What an optimal P, Q and G certificate looks like

Example 1: disilane, in 6-31G

Disilane (H₆Si₂, SMILES [SiH3][SiH3], with its heavy atoms numbered from the left). Its nuclei are fixed at these points, in Å:
Si1 0 1.153 0
Si2 0 −1.153 0
H3 0.677 1.714 −1.173
H4 −1.354 1.714 0
H5 0.677 1.714 1.173
H6 −0.677 −1.714 −1.173
H7 −0.677 −1.714 1.173
H8 1.354 −1.714 0
We keep 14 electrons in 28 localized RHF/6-31G orbitals, and freeze 20 core electrons. Filled in Hartree–Fock: 1 = σ(Si1–Si2), 2 = σ(Si1–H3), 3 = σ(Si1–H4), 4 = σ(Si1–H5), 5 = σ(Si2–H6), 6 = σ(Si2–H7), 7 = σ(Si2–H8). Empty: 8 = σ*(Si1–Si2), 9 = σ*(Si1–H3), 10 = σ*(Si1–H4), 11 = σ*(Si1–H5), 12 = σ*(Si2–H6), 13 = σ*(Si2–H7), 14 = σ*(Si2–H8). Outer (empty, and beyond the valence shells): 15–18 = s, px, py, pz on Si1; 19–22 = s, px, py, pz on Si2; 23 = s on H3; 24 = s on H4; 25 = s on H5; 26 = s on H6; 27 = s on H7; 28 = s on H8.

H is the Hamiltonian in these orbitals, defined by its integrals rounded to doubles, and E₀ is its lowest singlet energy, in this finite basis and not the continuum. Energies are in millihartree, measured from the Hartree–Fock energy, rounded to −581.21181 hartree. Hartree–Fock means the solution that our iterations reach, which need not be the lowest. Bounds are proved, rounding errors included, and other numbers are only computed. The bounds are rounded outwards, and the windows between them come from the printed numbers. A solve can stop short of its optimum, usually by under 0.1 millihartree, so two solves of the same program can differ slightly.

A lower bound L comes from a semidefinite program that writes H − L as a sum of squares, plus terms that vanish at this electron number and spin. The P, Q and G conditions supply the squares O†O in which O is a sum of terms a_p a_q (P), of terms a†_p a†_q (Q), or of terms a†_p a_q and a constant (G).

An upper bound comes from a trial state, for which we try two or more choices of orbitals and starting point, suggested by a rough solve of a larger program that also has squares of cubic operators, and keep the most promising. Apart from the bound, we compute the state's second-order perturbation correction, from a random sample of its terms if there are too many to sum.

A selected-CI trial state of about 500,000 determinants in localized orbitals gives E₀ ≤ −151.9, and second-order perturbation theory would lower its energy by 1.2. P, Q and G give E₀ ≥ −203.0, so the window between the bounds is 51.1 wide.

Each condition splits into blocks by the spin of O. Singlet P has the terms b(p,q) = (a_p↑ a_q↓ + a_q↑ a_p↓)/√2 and b(p,p) = a_p↑ a_p↓, and singlet Q has their adjoints. Singlet G has e(p,q) = (a†_p↑ a_q↑ + a†_p↓ a_q↓)/√2. For a triplet block we show one spin component, which carries the weight of all three. Every term of G has its Hartree–Fock mean subtracted. A block's weight is the sum of its squared coefficients, its rank counts its orthogonal squares that weigh over 1 millihartree, and its slack is the mean of its squares in the trial state. The slacks add up to the window, apart from rounding. A spin multiplet of squares counts once in the rank, and in full in the weight.
block | rank | weight | slack
singlet P | 220 | 16000 | 6.10
triplet P | 164 | 23000 | 7.05
singlet Q | 16 | 1500 | 4.14
triplet Q | 0 | under 1 | 0.00
singlet G | 149 | 18000 | 24.82
triplet G | 84 | 14000 | 8.93

Let Z be a block's Gram matrix, so that its squares sum to Σ Z_AB A†B over its terms A and B. A term's weight is Z_AA. Completing the square on A splits off Z_AA O†O, with O = Σ_B (Z_AB/Z_AA) B. The bound is tight only if O nearly annihilates the ground state. If Hartree–Fock dominates that state, O is built mostly of terms that annihilate Hartree–Fock, and uses the other terms X to cancel what correlation leaves. If X is nearly orthogonal to the rest of those, its best coefficient is about −Σ_B c_B ⟨X†B⟩/⟨X†X⟩, where the c_B are the coefficients of the terms that annihilate Hartree–Fock. Below, means are in the trial state, in thousandths.

Singlet P. Here are some of its heaviest terms.
term | orbitals | weight
b(24,3) | outer s(H4) and σ(Si1–H4) | 430
b(28,28) | outer s(H8) | 340
b(28,14) | outer s(H8) and σ*(Si2–H8) | 280
b(14,14) | σ*(Si2–H8) | 160
b(10,3) | σ*(Si1–H4) and σ(Si1–H4) | 150
b(21,21) | outer py(Si2) | 100
b(18,15) | outer pz(Si1) and outer s(Si1) | 96
b(18,18) | outer pz(Si1) | 92

Complete the square on b(24,3). The largest term of O that doesn't annihilate Hartree–Fock is X = b(3,3), for σ(Si1–H4), with ⟨X†X⟩ = 980. The largest that do are these.
term B | orbitals | coefficient | ⟨B†B⟩ | ⟨X†B⟩
b(24,3) | outer s(H4) and σ(Si1–H4) | 1.00 | 0.54 | −9
b(10,3) | σ*(Si1–H4) and σ(Si1–H4) | 0.51 | 3.1 | 9
b(24,10) | outer s(H4) and σ*(Si1–H4) | −0.51 | 0.22 | −12
b(24,24) | outer s(H4) | −0.42 | 0.65 | −25
b(10,10) | σ*(Si1–H4) | −0.28 | 10.2 | −95
b(16,3) | outer px(Si1) and σ(Si1–H4) | 0.14 | 2.2 | −7
b(17,3) | outer py(Si1) and σ(Si1–H4) | −0.04 | 1.5 | 3
b(16,16) | outer px(Si1) | 0.03 | 0.26 | −13
These suggest −(−1.00·9 + 0.51·9 + 0.51·12 + 0.42·25 + 0.28·95 − 0.14·7 − 0.04·3 − 0.03·13)/980 = −0.038 for the coefficient of X, and the certificate has −0.038.
With only the terms that annihilate Hartree–Fock, ⟨O†O⟩ would be 1.5. With all its terms it is 0.16.

Complete the square on b(21,21). The largest term of O that doesn't annihilate Hartree–Fock is X = b(1,1), for σ(Si1–Si2), with ⟨X†X⟩ = 976. The largest that do are these.
term B | orbitals | coefficient | ⟨B†B⟩ | ⟨X†B⟩
b(21,21) | outer py(Si2) | 1.00 | 0.25 | −12
b(21,19) | outer py(Si2) and outer s(Si2) | −0.33 | 0.11 | −6
b(19,19) | outer s(Si2) | 0.22 | 0.079 | −3
b(21,15) | outer py(Si2) and outer s(Si1) | −0.20 | 0.025 | −4
b(8,8) | σ*(Si1–Si2) | 0.20 | 6.6 | −73
b(19,8) | outer s(Si2) and σ*(Si1–Si2) | 0.19 | 0.10 | −1
These suggest −(−1.00·12 + 0.33·6 − 0.22·3 + 0.20·4 − 0.20·73 − 0.19·1)/976 = 0.025 for the coefficient of X, and the certificate has 0.036.
With only the terms that annihilate Hartree–Fock, ⟨O†O⟩ would be 2.4. With all its terms it is 0.73.

Triplet P. Here are some of its heaviest terms.
term | orbitals | weight
a26↑ a5↑ | outer s(H6) and σ(Si2–H6) | 1300
a10↑ a3↑ | σ*(Si1–H4) and σ(Si1–H4) | 450
a8↑ a1↑ | σ*(Si1–Si2) and σ(Si1–Si2) | 280
a17↑ a1↑ | outer py(Si1) and σ(Si1–Si2) | 270
a27↑ a13↑ | outer s(H7) and σ*(Si2–H7) | 180
a16↑ a3↑ | outer px(Si1) and σ(Si1–H4) | 170
a19↑ a1↑ | outer s(Si2) and σ(Si1–Si2) | 150
a18↑ a4↑ | outer pz(Si1) and σ(Si1–H5) | 150

Complete the square on a26↑ a5↑. Its largest terms are these.
term B | orbitals | coefficient | ⟨B†B⟩
a26↑ a5↑ | outer s(H6) and σ(Si2–H6) | 1.00 | 0.14
a12↑ a5↑ | σ*(Si2–H6) and σ(Si2–H6) | 0.33 | 2.2
a26↑ a12↑ | outer s(H6) and σ*(Si2–H6) | −0.13 | 0.0093
a26↑ a7↑ | outer s(H6) and σ(Si2–H8) | −0.09 | 1.2
a26↑ a6↑ | outer s(H6) and σ(Si2–H7) | −0.09 | 1.2
a26↑ a1↑ | outer s(H6) and σ(Si1–Si2) | −0.08 | 1.2
a26↑ a22↑ | outer s(H6) and outer pz(Si2) | 0.05 | 0.0072
With only the terms that annihilate Hartree–Fock, ⟨O†O⟩ would be 0.04. With all its terms it is 0.04.

Complete the square on a18↑ a4↑. The largest term of O that doesn't annihilate Hartree–Fock is X = a4↑ a2↑, for σ(Si1–H5) and σ(Si1–H3), with ⟨X†X⟩ = 969. The largest that do are these.
term B | orbitals | coefficient | ⟨B†B⟩ | ⟨X†B⟩
a18↑ a4↑ | outer pz(Si1) and σ(Si1–H5) | 1.00 | 0.92 | 4
a11↑ a4↑ | σ*(Si1–H5) and σ(Si1–H5) | −0.55 | 2.2 | 1
a25↑ a4↑ | outer s(H5) and σ(Si1–H5) | 0.43 | 0.14 | −1
a18↑ a2↑ | outer pz(Si1) and σ(Si1–H3) | −0.32 | 0.92 | 4
a15↑ a3↑ | outer s(Si1) and σ(Si1–H4) | 0.30 | 0.66 | 0
These suggest −(1.00·4 − 0.55·1 − 0.43·1 − 0.32·4)/969 = −0.002 for the coefficient of X, and the certificate has −0.006.
With only the terms that annihilate Hartree–Fock, ⟨O†O⟩ would be 1.1. With all its terms it is 1.1.

Singlet Q. Here are some of its heaviest terms.
term | orbitals | weight
b(3,3)† | σ(Si1–H4) | 200
b(1,1)† | σ(Si1–Si2) | 110

Complete the square on b(3,3)†. The largest term of O that doesn't annihilate Hartree–Fock is X = b(10,10)†, for σ*(Si1–H4), with ⟨X†X⟩ = 984. The largest that do are these.
term B | orbitals | coefficient | ⟨B†B⟩ | ⟨X†B⟩
b(3,3)† | σ(Si1–H4) | 1.00 | 11.7 | −95
b(10,3)† | σ*(Si1–H4) and σ(Si1–H4) | −0.10 | 5.8 | −9
b(4,4)† | σ(Si1–H5) | 0.09 | 11.7 | −9
b(2,2)† | σ(Si1–H3) | 0.09 | 11.7 | −9
b(3,1)† | σ(Si1–H4) and σ(Si1–Si2) | 0.09 | 1.7 | 13
b(3,2)† | σ(Si1–H4) and σ(Si1–H3) | 0.09 | 1.6 | 13
These suggest −(−1.00·95 + 0.10·9 − 0.09·9 − 0.09·9 + 0.09·13 + 0.09·13)/984 = 0.095 for the coefficient of X, and the certificate has 0.117.
With only the terms that annihilate Hartree–Fock, ⟨O†O⟩ would be 12.3. With all its terms it is 2.7.

Singlet G. Here are some of its heaviest terms.
term | orbitals | weight
e(5,26) | outer s(H6) → σ(Si2–H6) | 460
e(3,10) | σ*(Si1–H4) → σ(Si1–H4) | 320
e(1,8) | σ*(Si1–Si2) → σ(Si1–Si2) | 280
e(7,7) | σ(Si2–H8) | 230
e(6,6) | σ(Si2–H7) | 230
e(2,2) | σ(Si1–H3) | 220
e(1,21) | outer py(Si2) → σ(Si1–Si2) | 180
e(7,20) | outer px(Si2) → σ(Si2–H8) | 160

Complete the square on e(5,26). The largest term of O that doesn't annihilate Hartree–Fock is X = e(26,5), for σ(Si2–H6) → outer s(H6), with ⟨X†X⟩ = 984. The largest that do are these.
term B | orbitals | coefficient | ⟨B†B⟩ | ⟨X†B⟩
e(5,26) | outer s(H6) → σ(Si2–H6) | 1.00 | 1.3 | −25
e(5,12) | σ*(Si2–H6) → σ(Si2–H6) | 0.23 | 11.3 | −8
e(5,22) | outer pz(Si2) → σ(Si2–H6) | −0.19 | 1.5 | 9
e(5,5) | σ(Si2–H6) | −0.15 | 27.4 | 7
e(12,12) | σ*(Si2–H6) | −0.14 | 23.2 | 0
e(12,26) | outer s(H6) → σ*(Si2–H6) | −0.12 | 1.4 | 0
e(7,26) | outer s(H6) → σ(Si2–H8) | −0.11 | 0.082 | 2
These suggest −(−1.00·25 − 0.23·8 − 0.19·9 − 0.15·7 − 0.11·2)/984 = 0.030 for the coefficient of X, and the certificate has 0.036.
With only the terms that annihilate Hartree–Fock, ⟨O†O⟩ would be 3.3. With all its terms it is 0.22.

Complete the square on e(1,21). The largest term of O that doesn't annihilate Hartree–Fock is X = e(8,1), for σ(Si1–Si2) → σ*(Si1–Si2), with ⟨X†X⟩ = 982. The largest that do are these.
term B | orbitals | coefficient | ⟨B†B⟩ | ⟨X†B⟩
e(1,21) | outer py(Si2) → σ(Si1–Si2) | 1.00 | 2.0 | −11
e(1,8) | σ*(Si1–Si2) → σ(Si1–Si2) | 0.49 | 10.6 | −73
e(1,19) | outer s(Si2) → σ(Si1–Si2) | 0.37 | 0.22 | −1
e(1,1) | σ(Si1–Si2) | −0.30 | 24.7 | 0
e(7,20) | outer px(Si2) → σ(Si2–H8) | 0.24 | 1.9 | −17
e(6,13) | σ*(Si2–H7) → σ(Si2–H7) | −0.24 | 11.3 | 9
e(7,14) | σ*(Si2–H8) → σ(Si2–H8) | −0.24 | 11.3 | 9
These suggest −(−1.00·11 − 0.49·73 − 0.37·1 − 0.24·17 − 0.24·9 − 0.24·9)/982 = 0.057 for the coefficient of X, and the certificate has 0.080.
With only the terms that annihilate Hartree–Fock, ⟨O†O⟩ would be 26.9. With all its terms it is 3.8.

Triplet G. Here are some of its heaviest terms.
term | orbitals | weight
a†3↓ a24↑ | outer s(H4) → σ(Si1–H4) | 890
a†3↓ a10↑ | σ*(Si1–H4) → σ(Si1–H4) | 270
a†1↓ a21↑ | outer py(Si2) → σ(Si1–Si2) | 130
a†14↓ a28↑ | outer s(H8) → σ*(Si2–H8) | 100
a†13↓ a27↑ | outer s(H7) → σ*(Si2–H7) | 100
a†9↓ a23↑ | outer s(H3) → σ*(Si1–H3) | 100
a†11↓ a25↑ | outer s(H5) → σ*(Si1–H5) | 100
a†6↓ a6↑ | σ(Si2–H7) | 97

Complete the square on a†3↓ a24↑. The largest term of O that doesn't annihilate Hartree–Fock is X = a†10↓ a3↑, for σ(Si1–H4) → σ*(Si1–H4), with ⟨X†X⟩ = 982. The largest that do are these.
term B | orbitals | coefficient | ⟨B†B⟩ | ⟨X†B⟩
a†3↓ a24↑ | outer s(H4) → σ(Si1–H4) | 1.00 | 0.93 | 8
a†3↓ a10↑ | σ*(Si1–H4) → σ(Si1–H4) | 0.35 | 10.4 | 95
a†24↓ a24↑ | outer s(H4) | −0.20 | 0.62 | 0
a†16↓ a24↑ | outer s(H4) → outer px(Si1) | 0.08 | 1.1 | 0
a†10↓ a24↑ | outer s(H4) → σ*(Si1–H4) | −0.08 | 1.2 | −7
a†3↓ a3↑ | σ(Si1–H4) | 0.06 | 4.0 | −6
a†3↓ a16↑ | outer px(Si1) → σ(Si1–H4) | 0.06 | 0.44 | 4
These suggest −(1.00·8 + 0.35·95 + 0.08·7 − 0.06·6 + 0.06·4)/982 = −0.042 for the coefficient of X, and the certificate has −0.043.
With only the terms that annihilate Hartree–Fock, ⟨O†O⟩ would be 2.8. With all its terms it is 0.06.

Complete the square on a†9↓ a23↑. The largest term of O that doesn't annihilate Hartree–Fock is X = a†9↓ a2↑, for σ(Si1–H3) → σ*(Si1–H3), with ⟨X†X⟩ = 982. The largest that do are these.
term B | orbitals | coefficient | ⟨B†B⟩ | ⟨X†B⟩
a†9↓ a23↑ | outer s(H3) → σ*(Si1–H3) | 1.00 | 1.2 | −7
a†23↓ a23↑ | outer s(H3) | 0.78 | 0.62 | 0
a†2↓ a23↑ | outer s(H3) → σ(Si1–H3) | −0.68 | 0.93 | 8
a†2↓ a9↑ | σ*(Si1–H3) → σ(Si1–H3) | −0.52 | 10.4 | 95
a†9↓ a9↑ | σ*(Si1–H3) | 0.39 | 2.8 | 6
a†2↓ a2↑ | σ(Si1–H3) | −0.26 | 4.0 | −6
These suggest −(−1.00·7 − 0.68·8 − 0.52·95 + 0.39·6 + 0.26·6)/982 = 0.059 for the coefficient of X, and the certificate has 0.072.
With only the terms that annihilate Hartree–Fock, ⟨O†O⟩ would be 5.6. With all its terms it is 0.73.

Example 2: disilane with its Si2–H6, Si2–H7 and Si2–H8 bonds stretched to 2.55 Å, in 6-31G*

The definitions and methods carry over from above, with every symbol now referring to this example.

Disilane (H₆Si₂, SMILES [SiH3][SiH3], with its heavy atoms numbered from the left), with its Si2–H6, Si2–H7 and Si2–H8 bonds stretched from 1.47 to 2.55 Å. Its nuclei are fixed at these points, in Å:
Si1 0 1.189 0
Si2 0 −1.116 0
H3 0.677 1.751 −1.173
H4 −1.354 1.751 0
H5 0.677 1.751 1.173
H6 −1.178 −2.092 −2.04
H7 −1.178 −2.092 2.04
H8 2.356 −2.092 0
We keep 14 electrons in 38 localized RHF/6-31G* orbitals, and freeze 20 core electrons. Filled in Hartree–Fock: 1 = σ(Si1–Si2), 2 = σ(Si1–H3), 3 = σ(Si1–H4), 4 = σ(Si1–H5), 5 = σ(Si2–H6), 6 = σ(Si2–H7), 7 = σ(Si2–H8). Empty: 8 = σ*(Si1–Si2), 9 = σ*(Si1–H3), 10 = σ*(Si1–H4), 11 = σ*(Si1–H5), 12 = σ*(Si2–H6), 13 = σ*(Si2–H7), 14 = σ*(Si2–H8). Outer (empty, and beyond the valence shells): 15–23 = s, px, py, pz, dxy, dyz, dz², dxz, dx²−y² on Si1; 24–32 = s, px, py, pz, dxy, dyz, dz², dxz, dx²−y² on Si2; 33 = s on H3; 34 = s on H4; 35 = s on H5; 36 = s on H6; 37 = s on H7; 38 = s on H8.

Energies are in millihartree, measured from the Hartree–Fock energy, rounded to −580.92669 hartree.

A selected-CI trial state of about 1 million determinants in localized orbitals gives E₀ ≤ −299.7, and second-order perturbation theory would lower its energy by 8.0. P, Q and G give E₀ ≥ −387.4, so the window between the bounds is 87.7 wide.

block | rank | weight | slack
singlet P | 492 | 31000 | 14.57
triplet P | 389 | 50000 | 8.85
singlet Q | 14 | 1000 | 5.04
triplet Q | 0 | under 1 | 0.00
singlet G | 210 | 28000 | 45.01
triplet G | 121 | 17000 | 14.15

Singlet P. Here are some of its heaviest terms.
term | orbitals | weight
b(36,36) | outer s(H6) | 620
b(36,12) | outer s(H6) and σ*(Si2–H6) | 410
b(34,3) | outer s(H4) and σ(Si1–H4) | 360
b(36,5) | outer s(H6) and σ(Si2–H6) | 350
b(38,7) | outer s(H8) and σ(Si2–H8) | 350
b(33,33) | outer s(H3) | 330
b(33,9) | outer s(H3) and σ*(Si1–H3) | 270
b(31,31) | outer dxz(Si2) | 200

Complete the square on b(36,36). The largest term of O that doesn't annihilate Hartree–Fock is X = b(5,5), for σ(Si2–H6), with ⟨X†X⟩ = 861. The largest that do are these.
term B | orbitals | coefficient | ⟨B†B⟩ | ⟨X†B⟩
b(36,36) | outer s(H6) | 1.00 | 0.12 | −9
b(36,12) | outer s(H6) and σ*(Si2–H6) | 0.63 | 0.14 | 5
b(36,5) | outer s(H6) and σ(Si2–H6) | −0.44 | 1.5 | −32
b(12,12) | σ*(Si2–H6) | 0.20 | 92.8 | −261
b(12,5) | σ*(Si2–H6) and σ(Si2–H6) | −0.17 | 14.5 | 24
b(36,1) | outer s(H6) and σ(Si1–Si2) | −0.10 | 0.98 | 0
b(36,8) | outer s(H6) and σ*(Si1–Si2) | −0.09 | 0.039 | 0
These suggest −(−1.00·9 + 0.63·5 + 0.44·32 − 0.20·261 − 0.17·24)/861 = 0.056 for the coefficient of X, and the certificate has 0.065.
With only the terms that annihilate Hartree–Fock, ⟨O†O⟩ would be 3.8. With all its terms it is 0.05.

Triplet P. Here are some of its heaviest terms.
term | orbitals | weight
a34↑ a3↑ | outer s(H4) and σ(Si1–H4) | 1200
a38↑ a7↑ | outer s(H8) and σ(Si2–H8) | 930
a32↑ a28↑ | outer dx²−y²(Si2) and outer dxy(Si2) | 580
a31↑ a30↑ | outer dxz(Si2) and outer dz²(Si2) | 580
a38↑ a14↑ | outer s(H8) and σ*(Si2–H8) | 550
a30↑ a29↑ | outer dz²(Si2) and outer dyz(Si2) | 490
a10↑ a3↑ | σ*(Si1–H4) and σ(Si1–H4) | 400
a23↑ a3↑ | outer dx²−y²(Si1) and σ(Si1–H4) | 390

Complete the square on a34↑ a3↑. Its largest terms are these.
term B | orbitals | coefficient | ⟨B†B⟩
a34↑ a3↑ | outer s(H4) and σ(Si1–H4) | 1.00 | 0.12
a10↑ a3↑ | σ*(Si1–H4) and σ(Si1–H4) | 0.27 | 3.5
a34↑ a10↑ | outer s(H4) and σ*(Si1–H4) | −0.22 | 0.0089
a34↑ a7↑ | outer s(H4) and σ(Si2–H8) | 0.08 | 1.1
a34↑ a2↑ | outer s(H4) and σ(Si1–H3) | −0.07 | 1.2
With only the terms that annihilate Hartree–Fock, ⟨O†O⟩ would be 0.04. With all its terms it is 0.04.

Complete the square on a31↑ a30↑. The largest term of O that doesn't annihilate Hartree–Fock is X = a7↑ a5↑, for σ(Si2–H8) and σ(Si2–H6), with ⟨X†X⟩ = 774. The largest that do are these.
term B | orbitals | coefficient | ⟨B†B⟩ | ⟨X†B⟩
a31↑ a30↑ | outer dxz(Si2) and outer dz²(Si2) | 1.00 | 0.080 | 3
a32↑ a31↑ | outer dx²−y²(Si2) and outer dxz(Si2) | 0.42 | 0.027 | 2
a29↑ a28↑ | outer dyz(Si2) and outer dxy(Si2) | −0.33 | 0.027 | −2
a27↑ a25↑ | outer pz(Si2) and outer px(Si2) | −0.19 | 0.018 | −1
a27↑ a14↑ | outer pz(Si2) and σ*(Si2–H8) | 0.13 | 0.21 | 4
a25↑ a13↑ | outer px(Si2) and σ*(Si2–H7) | −0.11 | 0.18 | −1
These suggest −(1.00·3 + 0.42·2 + 0.33·2 + 0.19·1 + 0.13·4 + 0.11·1)/774 = −0.007 for the coefficient of X, and the certificate has −0.010.
With only the terms that annihilate Hartree–Fock, ⟨O†O⟩ would be 0.19. With all its terms it is 0.11.

Singlet Q. Here are some of its heaviest terms.
term | orbitals | weight
b(3,3)† | σ(Si1–H4) | 210
b(1,1)† | σ(Si1–Si2) | 45
b(6,6)† | σ(Si2–H7) | 40
b(13,6)† | σ*(Si2–H7) and σ(Si2–H7) | 16
b(5,1)† | σ(Si2–H6) and σ(Si1–Si2) | 14

Complete the square on b(3,3)†. The largest term of O that doesn't annihilate Hartree–Fock is X = b(10,10)†, for σ*(Si1–H4), with ⟨X†X⟩ = 984. The largest that do are these.
term B | orbitals | coefficient | ⟨B†B⟩ | ⟨X†B⟩
b(3,3)† | σ(Si1–H4) | 1.00 | 11.5 | −82
b(10,3)† | σ*(Si1–H4) and σ(Si1–H4) | −0.11 | 8.9 | −13
b(14,3)† | σ*(Si2–H8) and σ(Si1–H4) | 0.06 | 14.8 | −1
b(10,7)† | σ*(Si1–H4) and σ(Si2–H8) | −0.04 | 117.7 | 6
b(10,2)† | σ*(Si1–H4) and σ(Si1–H3) | 0.03 | 16.0 | 1
These suggest −(−1.00·82 + 0.11·13 − 0.06·1 − 0.04·6 + 0.03·1)/984 = 0.082 for the coefficient of X, and the certificate has 0.105.
With only the terms that annihilate Hartree–Fock, ⟨O†O⟩ would be 11.9. With all its terms it is 4.0.

Singlet G. Here are some of its heaviest terms.
term | orbitals | weight
e(3,34) | outer s(H4) → σ(Si1–H4) | 450
e(3,3) | σ(Si1–H4) | 310
e(2,2) | σ(Si1–H3) | 310
e(3,10) | σ*(Si1–H4) → σ(Si1–H4) | 290
e(3,23) | outer dx²−y²(Si1) → σ(Si1–H4) | 250
e(3,19) | outer dxy(Si1) → σ(Si1–H4) | 250
e(6,37) | outer s(H7) → σ(Si2–H7) | 240
e(5,36) | outer s(H6) → σ(Si2–H6) | 240

Complete the square on e(3,34). The largest term of O that doesn't annihilate Hartree–Fock is X = e(34,3), for σ(Si1–H4) → outer s(H4), with ⟨X†X⟩ = 984. The largest that do are these.
term B | orbitals | coefficient | ⟨B†B⟩ | ⟨X†B⟩
e(3,34) | outer s(H4) → σ(Si1–H4) | 1.00 | 1.3 | −25
e(10,34) | outer s(H4) → σ*(Si1–H4) | −0.26 | 1.4 | 0
e(3,23) | outer dx²−y²(Si1) → σ(Si1–H4) | −0.19 | 1.2 | 5
e(3,3) | σ(Si1–H4) | −0.19 | 28.0 | 5
e(3,10) | σ*(Si1–H4) → σ(Si1–H4) | 0.16 | 9.1 | −9
These suggest −(−1.00·25 − 0.19·5 − 0.19·5 − 0.16·9)/984 = 0.029 for the coefficient of X, and the certificate has 0.037.
With only the terms that annihilate Hartree–Fock, ⟨O†O⟩ would be 2.9. With all its terms it is 0.54.

Complete the square on e(2,2). The largest term of O that doesn't annihilate Hartree–Fock is X = e(8,1), for σ(Si1–Si2) → σ*(Si1–Si2), with ⟨X†X⟩ = 956. The largest that do are these.
term B | orbitals | coefficient | ⟨B†B⟩
e(2,2) | σ(Si1–H3) | 1.00 | 27.9
e(9,9) | σ*(Si1–H3) | 0.71 | 19.9
e(33,33) | outer s(H3) | 0.64 | 1.9
e(22,22) | outer dxz(Si1) | 0.45 | 2.4
e(21,21) | outer dz²(Si1) | 0.45 | 2.4
e(20,20) | outer dyz(Si1) | 0.44 | 2.8
e(19,19) | outer dxy(Si1) | 0.41 | 2.8
e(23,23) | outer dx²−y²(Si1) | 0.38 | 2.6
None of these overlaps much with X, whose coefficient is 0.038.
With only the terms that annihilate Hartree–Fock, ⟨O†O⟩ would be 14.4. With all its terms it is 8.7.

Triplet G. Here are some of its heaviest terms.
term | orbitals | weight
a†3↓ a34↑ | outer s(H4) → σ(Si1–H4) | 790
a†6↓ a37↑ | outer s(H7) → σ(Si2–H7) | 500
a†12↓ a36↑ | outer s(H6) → σ*(Si2–H6) | 310
a†14↓ a38↑ | outer s(H8) → σ*(Si2–H8) | 310
a†3↓ a10↑ | σ*(Si1–H4) → σ(Si1–H4) | 250
a†1↓ a32↑ | outer dx²−y²(Si2) → σ(Si1–Si2) | 220
a†1↓ a30↑ | outer dz²(Si2) → σ(Si1–Si2) | 200
a†1↓ a31↑ | outer dxz(Si2) → σ(Si1–Si2) | 190

Complete the square on a†3↓ a34↑. The largest term of O that doesn't annihilate Hartree–Fock is X = a†10↓ a3↑, for σ(Si1–H4) → σ*(Si1–H4), with ⟨X†X⟩ = 979. The largest that do are these.
term B | orbitals | coefficient | ⟨B†B⟩ | ⟨X†B⟩
a†3↓ a34↑ | outer s(H4) → σ(Si1–H4) | 1.00 | 1.0 | 9
a†3↓ a10↑ | σ*(Si1–H4) → σ(Si1–H4) | 0.40 | 8.1 | 82
a†34↓ a34↑ | outer s(H4) | −0.18 | 0.62 | 0
a†10↓ a34↑ | outer s(H4) → σ*(Si1–H4) | −0.12 | 1.2 | −4
a†3↓ a23↑ | outer dx²−y²(Si1) → σ(Si1–H4) | 0.10 | 0.50 | 8
a†3↓ a19↑ | outer dxy(Si1) → σ(Si1–H4) | −0.09 | 0.51 | −4
These suggest −(1.00·9 + 0.40·82 + 0.12·4 + 0.10·8 + 0.09·4)/979 = −0.044 for the coefficient of X, and the certificate has −0.048.
With only the terms that annihilate Hartree–Fock, ⟨O†O⟩ would be 3.0. With all its terms it is 0.18.

Complete the square on a†1↓ a30↑. The largest term of O that doesn't annihilate Hartree–Fock is X = a†30↓ a1↑, for σ(Si1–Si2) → outer dz²(Si2), with ⟨X†X⟩ = 973. The largest that do are these.
term B | orbitals | coefficient | ⟨B†B⟩ | ⟨X†B⟩
a†1↓ a30↑ | outer dz²(Si2) → σ(Si1–Si2) | 1.00 | 0.94 | 13
a†1↓ a23↑ | outer dx²−y²(Si1) → σ(Si1–Si2) | −0.15 | 0.26 | 1
a†1↓ a32↑ | outer dx²−y²(Si2) → σ(Si1–Si2) | 0.11 | 0.93 | 1
a†7↓ a32↑ | outer dx²−y²(Si2) → σ(Si2–H8) | −0.10 | 0.58 | −1
a†5↓ a37↑ | outer s(H7) → σ(Si2–H6) | 0.09 | 0.14 | 1
a†6↓ a36↑ | outer s(H6) → σ(Si2–H7) | 0.09 | 0.14 | 1
These suggest −(1.00·13 − 0.15·1 + 0.11·1 + 0.10·1 + 0.09·1 + 0.09·1)/973 = −0.014 for the coefficient of X, and the certificate has −0.027.
With only the terms that annihilate Hartree–Fock, ⟨O†O⟩ would be 1.2. With all its terms it is 0.81.